39 particles with the Riesz repulsion 1/r⁹ in a periodic 3D cell

39 identical classical particles lie in a periodic cell of volume 39, which is the primitive cell of a bcc lattice. They and their images interact by v(r) = 1/r⁹. Enclose e₀, the least value of the energy per particle e.

Bounds are rounded outwards (lower ones down, upper ones up). Gaps come from the printed bounds.

The edges are 3.7, 3.7, 3.7, and the wave exp(2πik·x) with indices (n₁ n₂ n₃) has k² = q/9.128, where q = n₁² + n₂² + n₃² + n₁n₂ + n₁n₃ + n₂n₃. Take Ewald's split v = s + w with s = ∫ exp(−τr²) τ^(7/2) dτ/Γ(9/2) over τ > π, and let a hat denote the Fourier transform. Then e = b + ½ Σ s(r) + ½ Σ m ŵ(k). The first sum is over a particle's partners and images, averaged over particles, and the second over k ≠ 0, with m = |Σ exp(2πik·x)|²/1521. The constant is b = [ŵ(0) − w(0)]/2 = 0.825. Both sums are nonnegative, so e₀ ≥ 0.82.

A Bravais lattice fits if its reciprocal basis has integer indices with determinant ±39. The best found are:
basis | q | first three r (partners) | ½ Σ s | ½ Σ m ŵ | e, at most
(1 1 −4) (2 1 1) (1 −4 2) | 11, 11, 11 | 1.1 (8), 1.185 (4), 1.424 (2) | 1.18 | 0.23 | 2.24
(0 3 −3) (3 −1 −3) (1 0 3) | 9, 10, 13 | 0.986 (2), 1.078 (2), 1.123 (2) | 1.568 | 0.256 | 2.65
(0 3 0) (1 −3 3) (4 −1 −1) | 9, 10, 11 | 0.986 (2), 1.078 (2), 1.101 (2) | 1.61 | 0.26 | 2.70
(3 −2 −2) (0 3 −3) (1 0 3) | 9, 9, 13 | 0.986 (2), 1.078 (2), 1.121 (4) | 1.65 | 0.27 | 2.75
None of 304 numerical descents beats the first.

Following Delsarte and Yudin, move a function g(x) = Σ g_k cos(2πk·x)/39 from the first sum to the second. Both stay nonnegative if g lies below s summed over images and g_k ≥ −ŵ(k), and the bound rises by [g₀ − g(0)]/2. Linear programs find g, and Taylor bounds on boxes prove the inequality. Gaps are relative to the 1.42 between b and the upper bound. Unused waves have g_k = 0, so their ½ Σ m ŵ is dropped, which is listed for the best trial on the same scale. The relaxed (dual) optimum can give an unused wave an impossible m ≤ −0.002, and the first with k² < 5.5 is named.
q up to | waves | lower bound | gap | dropped | violated | seconds
3 | 42 | 0.98 | 89% | 16% | m(2 0 0) = −0.29 | 0.2
6 | 86 | 1.53 | 50% | 16% | m(3 0 −1) = −0.095 | 0.4
11 | 224 | 1.90 | 24% | 3.2% | m(4 0 0) = −0.14 | 0.6
22 | 626 | 2.10 | 9.9% | under 0.1% | m(5 1 −2) = −0.12 | 1.3
33 | 1156 | 2.13 | 7.7% | under 0.1% | m(7 −1 −2) = −0.025 | 5.0
44 | 1744 | 2.13 | 7.7% | under 0.1% | m(6 3 −3) = −0.032 | 12
So 2.13 ≤ e₀ ≤ 2.24.

Some waves of the best certificate, with m averaged over those related by symmetry (uncertified; 0 means zero within the solvers' tolerance):
indices | number | q | k | ŵ | ŵ + g_k | m, relaxed | m, trial
(1 0 0) | 12 | 1 | 0.331 | 3.03 | 7.91 | 0 | 0
(1 1 −1) | 6 | 2 | 0.468 | 1.91 | 5.16 | 0 | 0
(2 0 −1) | 24 | 3 | 0.573 | 1.23 | 3.26 | 0 | 0
(2 0 0) | 12 | 4 | 0.662 | 0.795 | 2.03 | 0 | 0
(2 1 −1) | 24 | 5 | 0.740 | 0.521 | 1.19 | 0 | 0
(3 −1 −1) | 8 | 6 | 0.811 | 0.343 | 0.616 | 0 | 0
(3 0 −1) | 48 | 7 | 0.876 | 0.228 | 0.333 | 0 | 0
(2 2 −2) | 6 | 8 | 0.936 | 0.152 | 0.12 | 0 | 0
(3 0 0) | 12 | 9 | 0.993 | 0.102 | 0.063 | 0 | 0
(3 1 −2) | 24 | 9 | 0.993 | 0.102 | 0.034 | 0 | 0
(3 1 −1) | 24 | 10 | 1.047 | 0.0682 | 0 | 0.032 | 0
(4 −1 −1) | 24 | 11 | 1.098 | 0.0459 | 0 | 0.15 | 0.33
(4 0 −2) | 24 | 12 | 1.147 | 0.0310 | 0 | 0.14 | 0
(3 2 −2) | 24 | 13 | 1.193 | 0.0210 | 0 | 0.17 | 0.17
(4 0 −1) | 48 | 13 | 1.193 | 0.0210 | 0 | 0.038 | 0
(4 1 −2) | 48 | 15 | 1.282 | 0.00969 | 0.015 | 0 | 0
(3 3 −3) | 6 | 18 | 1.404 | 0.00307 | 0.042 | 0 | 0.33
Over all waves, and from unrounded values, the trial's ½ Σ (ŵ + g_k) m is 41% of the gap, with 40% from (3 3 −3), and its pairs' s − g is the rest.

The infinite fcc crystal has e = 2.21. That lies within the enclosure, so no frustration is proved.